Choosing N-representability conditions beyond P, Q and G: 12 electrons in 8 orbitals of the singlet [F][Ge][Cl] with its Ge–Cl bond stretched to 2.50 Å

The singlet ClFGe (SMILES [F][Ge][Cl]), with its Ge–Cl bond stretched from 2.14 to 2.50 Å. It lies in the xy plane. We keep 12 electrons in 8 localized RHF/def2-SVP orbitals, and freeze the other 46. Filled in the mean field: 1 = s(Cl), 2 = σ(Ge–Cl), 3 = pz(F), 4 = s(Ge), 5 = pz(Cl), 6 = p(Cl). Empty: 7 = pz(Ge), 8 = σ*(Ge–Cl).

H = Σ h_pq E_pq + ½ Σ (pq|rs)(E_pq E_rs − δ_qr E_ps), where E_pq = a_p†a_q + b_p†b_q, and a and b annihilate up and down electrons. Our bounds are for this finite model, defined by these rounded integrals, with h_pq = h_qp, (pq|rs) = (qp|rs) = (rs|pq) and all others zero. Repulsion integrals under 6 were replaced by their mean field. All energies are in millihartree.
h11 = −4787, h22 = −4451, h33 = −3274, h44 = −3075, h55 = −4253, h66 = −4280, h77 = −2856, h88 = −3300, h12 = −340, h14 = 8, h16 = 19, h18 = 77, h24 = −153, h26 = 23, h28 = 471, h37 = 55, h46 = −8, h48 = −347, h57 = 234, h68 = −4
(11|11) = 613, (11|22) = 421, (11|33) = 148, (11|44) = 170, (11|55) = 502, (11|66) = 510, (11|77) = 187, (11|88) = 276, (22|22) = 529, (22|33) = 195, (22|44) = 252, (22|55) = 432, (22|66) = 435, (22|77) = 254, (22|88) = 352, (33|33) = 838, (33|44) = 238, (33|55) = 162, (33|66) = 163, (33|77) = 274, (33|88) = 266, (44|44) = 442, (44|55) = 191, (44|66) = 188, (44|77) = 361, (44|88) = 326, (55|55) = 504, (55|66) = 455, (55|77) = 208, (55|88) = 284, (66|66) = 517, (66|77) = 200, (66|88) = 284, (77|77) = 353, (77|88) = 303, (88|88) = 346
(12|12) = 43, (15|15) = 97, (16|16) = 100, (18|18) = 25, (24|24) = 12, (25|25) = 37, (26|26) = 37, (28|28) = 74, (37|37) = 29, (47|47) = 76, (48|48) = 52, (56|56) = 28, (57|57) = 16, (58|58) = 9, (68|68) = 9, (78|78) = 20
(11|12) = −23, (11|18) = 36, (11|28) = −116, (11|48) = 37, (11|57) = −64, (11|68) = 7, (22|12) = 57, (22|14) = −7, (22|18) = −32, (22|24) = 24, (22|28) = −78, (22|37) = 9, (22|48) = 56, (22|57) = −27, (33|12) = 8, (33|16) = −10, (33|18) = −15, (33|26) = −11, (33|28) = 34, (33|35) = −8, (33|37) = −115, (33|48) = 15, (33|57) = 16, (33|68) = −9, (44|12) = 10, (44|18) = −24, (44|28) = 59, (44|37) = 20, (44|48) = −19, (44|57) = 28, (55|12) = 27, (55|24) = 9, (55|28) = −94, (55|37) = 7, (55|48) = 40, (55|57) = −55, (66|12) = 26, (66|24) = 9, (66|28) = −98, (66|48) = 39, (66|57) = −48, (66|68) = 6, (77|12) = 11, (77|18) = −21, (77|24) = 7, (77|28) = 43, (77|37) = 13, (77|48) = 12, (77|57) = 24, (88|12) = 21, (88|14) = −6, (88|18) = −24, (88|24) = 15, (88|28) = 13, (88|37) = 6, (88|48) = 28
(12|18) = −31, (12|28) = −12, (15|17) = −22, (15|25) = 29, (15|47) = 6, (15|58) = −8, (16|26) = 29, (16|68) = −8, (17|25) = −6, (24|28) = 7, (24|48) = 23, (25|47) = 10, (25|58) = −13, (25|78) = 10, (26|68) = −14, (27|78) = 8, (28|57) = 27, (34|47) = 11, (45|47) = 11, (47|78) = 14

How cheaply can we bound the energy E of the lowest singlet to within 0.07? The variational 2-RDM (two-electron reduced density matrix) lower bound, or bootstrap, is a semidefinite program. Its unknowns are the one- and two-body moments (expectation values), and it minimizes ⟨H⟩ under conditions that the true state meets. The moments that it finds, the minimizer, need not be those of any state. They can be taken real, and averaged over spin rotations and the changes of orbitals' signs that leave H unchanged. We start with the sum rules ⟨N⟩ = 12, ⟨E_pq N⟩ = 12⟨E_pq⟩ and ⟨S²⟩ = 0, and with ⟨O†O⟩ ≥ 0 for every O that removes two electrons (the P condition), adds two (Q) or moves one (G). At each step we try further conditions, going on to larger ones, up to a limit, if none gains much. We shortlist them by their results, and from that list keep the cheapest that meets the target, or else the cheapest that gains at least nine tenths as much as the best.

For orbital 1, say, n1 = E11, m1 = 2 − n1, S1 is its spin, and z1, s1 and d1 project on zero, single and double occupation. A configuration lists the number of electrons in each orbital. The upper bound comes from a trial state, here the lowest singlet eigenvector, at −27680.915. Its main configurations, with their weights rounded down, are 22222200 96.3%, 22202220 1.4%, 20222202 0.67%, 21221211 0.57%, 22202202 0.26%, 22221210 0.23%. Numbers are computed in floating point unless they are called proved. Proved bounds are rounded outwards. Unproved energies and gains can be off by 1 in their last digit, as we round them so that they add up. Working uses the printed numbers, an expectation value given without working uses the unrounded moments, and a 0 may be a small number rounded.

Step 1. P, Q and G give −27682.257, which leaves a gap of 1.342. We show a few of the moments, rounded, in units of 10⁻⁴. We mostly pick ones that differ a lot from the trial state's, or that a test below depends on.
moment | meaning | trial state | minimizer
d8 | σ*(Ge–Cl) doubly occupied | 114 | 140
z4 | s(Ge) empty | 172 | 190
m2m4 | holes in σ(Ge–Cl) times holes in s(Ge) | 17 | 184
n7n8 | electrons in pz(Ge) times electrons in σ*(Ge–Cl) | 81 | 301
S2·S8 | spin correlation of σ(Ge–Cl) and σ*(Ge–Cl) | −50 | −42
S4·S5 | spin correlation of s(Ge) and pz(Cl) | 0 | −9
E84² | a pair from s(Ge) to σ*(Ge–Cl) | −1029 | −1286
Against the trial state, the minimizer changes the terms of H that move no electrons by +3.06. Among the others, it saves most on moving a pair from s(Ge) to σ*(Ge–Cl) (−1.33), then a pair from σ(Ge–Cl) to σ*(Ge–Cl) (−0.95), then an electron from s(Ge) to σ*(Ge–Cl) (−0.69).
With K = n7 + n8 electrons excited, ⟨K(K − 1)⟩/⟨K⟩ would be 1 for double excitations alone. It is 1.00 in the trial state and 1.53 in the minimizer, whose excitations come in larger bunches.

Erdahl's T1 condition is ⟨O†O + OO†⟩ ≥ 0 for any sum O of products of three annihilators. The three-body terms cancel. T2 is like T1, but for products of a creator followed by two annihilators. The negative eigenvalues of the whole T1 matrix, over spin orbitals, add up to −427 in those units, with most weight on products of the orbitals 477 (13%), 478 (10%), 448 (10%) and 248 (9%). Those of T2 add up to −2722, led by 7†28 (6%), 2†47 (6%), 8†47 (6%) and 7†48 (6%).

To find the numbered tests, we scan thousands of simple inequalities at the minimizer, and pick a few that it breaks, favouring short ones with a large estimated gain.

(1) The spin of s(Ge) can't pair fully with σ(Ge–Cl) and pz(Cl) at once. They have spin j ≤ 1, and its product with a spin ½ is at least −(j + 1)/2. So S4·(S2 + S5) ≥ −s4.
⟨s4 + S2·S4 + S4·S5⟩ = 17 + (−13) + (−9) = −5, which is impossible. The trial state gives 5.8. Mixing in 5/10.8 ≈ 46% of the trial state would repair it, so alone it can close at most that much of the gap.

(2) The spin of σ(Ge–Cl) can couple to σ*(Ge–Cl) only while that holds one electron, and S2·S8 is −¾ in a singlet and ¼ in a triplet. So S2·S8 ≥ −¾ s8.
⟨¾ s8 + S2·S8⟩ = ¾(50) + (−42) = −4.5, which is impossible. The trial state gives 5.8. So alone it can close at most 4.5/10.3 ≈ 44% of the gap.

T2′ extends T2 by letting each of its two squares add its own single annihilators, on any of the same orbitals, to O. Braces limit O to some orbitals. Three sets in braces give the orbitals for each of O's three factors. We can ask that a few orbitals have a positive reduced density matrix, with only the electron numbers and spins that the other orbitals can complete. Its higher moments are new unknowns, shared with any other condition on those orbitals.
A condition's cost is its number of Lagrange multipliers: one for an equation or inequality, and r(r + 1)/2 for each spin block with r rows, which makes 6304 for P, Q and G. Its least eigenvalue is that of its matrix at the current minimizer, in the moments' units, with a row for each distinct product of operators. Its gain is the rise in the bound when we add it and solve again. A density matrix has a row for each allowed state. Higher moments are chosen to make the least eigenvalue as large as possible, even where kept conditions share them.
To search for good orbitals for a type of condition, we estimate the gains of many choices, solve with up to three of the most promising, and list the best. Other candidates may just take the orbitals of a numbered test. In all we solve with 10 conditions, and list 8.
condition | cost | least eigenvalue | gain
(2) alone | 1 | – | 0.012
(1) alone | 1 | – | 0.013
(2) for every choice of orbitals | 56 | – | 0.012
density matrix of {2,4,5} | 91 | −0.57 | 0.046
density matrices of {2,4,7}, {2,4,8} and {4,7,8} | 273 | −6.9 | 0.985
T2 on {2,4,8} | 423 | −27 | 0.492
T1 on {2,4,5,7,8} | 875 | −60 | 0.628
T2′ on {2,4,7,8}†{4,8}{2,7,8} | 1588 | −58 | 0.763
We keep the density matrices of {2,4,7}, {2,4,8} and {4,7,8}, and the gap falls to 0.357.

Step 2. The unit is now 10⁻⁵.
moment | meaning | trial state | minimizer
z5 | pz(Cl) empty | 75 | 103
m2m3 | holes in σ(Ge–Cl) times holes in pz(F) | 2 | 137
m3n8 | holes in pz(F) times electrons in σ*(Ge–Cl) | 3 | 160
S2·S3 | spin correlation of σ(Ge–Cl) and pz(F) | 0 | 10
E84² | a pair from s(Ge) to σ*(Ge–Cl) | −10291 | −10767

The negative eigenvalues of T1 add up to −446, led by 477 (23%), 577 (18%), 288 (11%) and 388 (9%). Those of T2 add up to −4756, led by 7†28 (5%), 4†57 (4%), 2†38 (4%) and 3†24 (4%).

(3) This tests the spins and occupations of σ(Ge–Cl) and pz(F) with the T2′ operators u = a3E32 and v = m3a2, writing (u,v) for ⟨u†v + vu†⟩.
(u,u) = ⟨m3 − z3 − 2 S2·S3⟩ = 96 − 47 − 2(10) = 29
(v,v) = ⟨m3 + 2 z3⟩ = 96 + 2(47) = 190
(u,v) = ⟨½ m3 + z3⟩ = ½(96) + 47 = 95
For O = 2u − v, (O,O) = 4(29) + 190 − 4(95) = −74, which is impossible. The trial state gives 1.

(4) An odd number of electrons in pz(Ge) leaves a net spin. With Y = n7 − 1 and T = 2 S5 + S7, Y + 2Tz is odd, so its square is at least 1, and averaging over rotations gives 3Y² + 4T² ≥ 3.
⟨Y²⟩ = ⟨1 − n7 + 2 d7⟩ = 100000 − 4288 + 2(1657) = 99026
⟨T²⟩ = ⟨3 s5 + ¾ s7 + 4 S5·S7⟩ = 3(926) + ¾(975) + 4(−700) ≈ 709
⟨3Y² + 4T² − 3⟩ = 3(99026) + 4(709) − 300000 = −86, which is impossible. The trial state gives 3.5.

Doublet or quartet limits O to that spin.
We solve with 11 conditions, and list 9.
condition | cost | least eigenvalue | gain
(4) alone | 1 | – | 0.002
density matrix of {5,7} | 15 | −1.4 | 0.002
density matrix of {2,3} | 15 | −4.8 | 0.002
T2′ on {2,3} | 81 | −13 | 0.002
density matrices of {2,3,4}, {2,3,7}, {2,3,8} and {3,7,8} | 364 | −5.7 | 0.027
T2 on {2,3,4} | 423 | −28 | 0.013
T2′ on {2,3,4}†{2,4}{2,3,8} | 981 | −28 | 0.014
quartet T2 on {2,4,5,7,8} | 1275 | −52 | 0.065
T1 on {2,4,8}{2,4,7,8}{1,4,5,7,8} | 1411 | −35 | 0.011
We keep quartet T2 on {2,4,5,7,8}, and the gap falls to 0.292.

Step 3.
moment | meaning | trial state | minimizer
z3 | pz(F) empty | 42 | 47
m3n8 | holes in pz(F) times electrons in σ*(Ge–Cl) | 3 | 105
n7n8 | electrons in pz(Ge) times electrons in σ*(Ge–Cl) | 813 | 1025
S2·S3 | spin correlation of σ(Ge–Cl) and pz(F) | 0 | 10
E84² | a pair from s(Ge) to σ*(Ge–Cl) | −10291 | −10653

The negative eigenvalues of T1 add up to −185, led by 477 (24%), 288 (23%), 577 (12%) and 588 (6%). Those of T2 add up to −2860, led by 7†28 (4%), 3†24 (3%), 4†47 (3%) and 4†57 (3%).

(5) W = 2 S3·S4 − S2·S3 vanishes unless pz(F) has an unpaired electron. If only orbital 4 has one too, W ≥ −3/2, and if only 2 has, W ≥ −¼. If both have, W is ¼ in the quartet and −¼ ± ½√7 in the doublets. So, rounding down, W ≥ −(13/8) s3.
⟨(13/8) s3 + 2 S3·S4 − S2·S3⟩ = (13/8)(3) + 2(−2) − 10 ≈ −9.1, which is impossible. The trial state gives 0.6.

We solve with 17 conditions, and list 11.
condition | cost | least eigenvalue | gain
(5) alone | 1 | – | 0.001
T2′ on {4,8}†{1,2}{4,8} | 336 | −5.6 | 0.003
(5) for every choice of orbitals | 336 | – | 0.002
density matrices of {2,3,4}, {2,3,7}, {2,3,8} and {3,7,8} | 364 | −3.4 | 0.017
density matrices of all pairs | 420 | −4.5 | 0.002
T2 on {2,3,4} | 423 | −13 | 0.003
quartet T2 on {2,3,4}†{1,3,4,8}{2,3,4,8} | 465 | −8.6 | 0.007
T1 on {1,2,4,6,8} | 875 | −10 | 0.004
density matrices of {2,3,4,8} and {2,4,7,8} | 1014 | −2.1 | 0.140
T1 on {1,2,4,5,6,8} | 2695 | −18 | 0.014
T2′ on {1,2}†{4,5,7,8}{1,2,4,7,8} | 3181 | −8.9 | 0.010
We keep the density matrices of {2,3,4,8} and {2,4,7,8}, and the gap falls to 0.152.

Step 4.
moment | meaning | trial state | minimizer
n7 | electrons in pz(Ge) | 4128 | 4208
n7n8 | electrons in pz(Ge) times electrons in σ*(Ge–Cl) | 813 | 901
S7·S8 | spin correlation of pz(Ge) and σ*(Ge–Cl) | −4 | −34
E82² | a pair from σ(Ge–Cl) to σ*(Ge–Cl) | −16239 | −16370
E82E75 | electrons from σ(Ge–Cl) to σ*(Ge–Cl) and from pz(Cl) to pz(Ge) | −14662 | −14815
Against the trial state, the minimizer changes the terms of H that move no electrons by +0.534. Among the others, it saves most on moving a pair from σ(Ge–Cl) to σ*(Ge–Cl) (−0.097), then two electrons from σ(Ge–Cl) and pz(Cl) to pz(Ge) and σ*(Ge–Cl) (−0.083), then an electron from s(Cl) to σ(Ge–Cl) (−0.073).

The negative eigenvalues of T1 add up to −140, led by 288 (30%), 577 (21%), 477 (19%) and 588 (7%). Those of T2 add up to −1068, led by 4†57 (3%), 2†28 (3%), 2†57 (3%) and 7†28 (2%).

We solve with 10 conditions, and list 8.
condition | cost | least eigenvalue | gain
density matrices of {1,2,4}, {1,2,8}, {2,3,6} and {3,5,7} | 364 | −0.23 | 0.003
density matrices of {2,3,4}, {2,3,7}, {2,3,8} and {3,7,8} | 364 | −0.10 | 0.002
density matrices of all pairs | 420 | 0 | 0.000
density matrix of {1,2,4,8} | 507 | −0.73 | 0.022
T1 on {1,2,4,5,6,7,8} | 6958 | −25 | 0.014
T2′ on {1,3,4,5,7}†{4,7}{1,2,3,4,5,7} | 7363 | −0.74 | 0.002
all of T1 | 15792 | −27 | 0.018
T2 on {1,2,4,5,7,8}†{1,2,4,8}{2,4,5,7,8} | 20961 | −13 | 0.047
We keep T2 on {1,2,4,5,7,8}†{1,2,4,8}{2,4,5,7,8}, and the gap falls to 0.105.

Step 5.
moment | meaning | trial state | minimizer
m6 | holes in p(Cl) | 23 | 36
n7 | electrons in pz(Ge) | 4128 | 4188
S7·S8 | spin correlation of pz(Ge) and σ*(Ge–Cl) | −4 | −18
E75 | an electron from pz(Cl) to pz(Ge) | 5988 | 6077
E82² | a pair from σ(Ge–Cl) to σ*(Ge–Cl) | −16239 | −16310

The negative eigenvalues of T1 add up to −70, led by 288 (34%), 577 (27%), 588 (14%) and 477 (6%). Those of T2 add up to −487, led by 4†57 (4%), 2†28 (3%), 4†47 (3%) and 4†48 (3%).

We solve with 7 conditions, and list 6.
condition | cost | least eigenvalue | gain
density matrices of {1,2,3}, {2,3,6}, {3,4,7} and {3,5,7} | 364 | −0.07 | 0.003
density matrices of all pairs | 420 | −0.07 | 0.000
T2 on {1,2,5,7} | 2380 | −0.75 | 0.001
quartet T2 on {1,2,4,5,7,8}†{1,3,4,5,6,7,8}{2,3,4,5,6,7,8} | 14196 | −3.5 | 0.013
all of T1 | 15792 | −17 | 0.010
T2′ on {2,3,4,5,7,8}†{3,4,7,8}{2,4,5,7,8} | 23271 | −7.3 | 0.021
We keep T2′ on {2,3,4,5,7,8}†{3,4,7,8}{2,4,5,7,8}, and the gap falls to 0.084.

In one more step we solve with 3 conditions, but the one that we would keep narrows the gap by only 9%. We stop without it.

These five additions cost 46794, and fall short of the target. Leaving out each addition in turn would lose 0.000, 0.001, 0.028, 0.032 and 0.021. For comparison, P, Q and G would leave 0.443 with all of T1 at a cost of 15792, or 0.013 with all of T2′ at a cost of 164856.

For the conditions that we kept, the Lagrange multipliers write H as a constant plus terms with nonnegative expectation values (a sum-of-squares certificate, too long to print). Rounding them and the trial state, checking in exact arithmetic and rounding the result outwards proves −27680.999 ≤ E ≤ −27680.914.
Evaluating the certificate in the trial state shows where the remaining gap is, rounded so as to add up: 0.012 in Q, 0.026 in G, 0.001 in the density matrices of {2,4,7}, {2,4,8} and {4,7,8}, 0.001 in quartet T2 on {2,4,5,7,8}, 0.008 in the density matrices of {2,3,4,8} and {2,4,7,8}, 0.022 in T2 on {1,2,4,5,7,8}†{1,2,4,8}{2,4,5,7,8} and 0.014 in T2′ on {2,3,4,5,7,8}†{3,4,7,8}{2,4,5,7,8}. The other condition has under 0.001.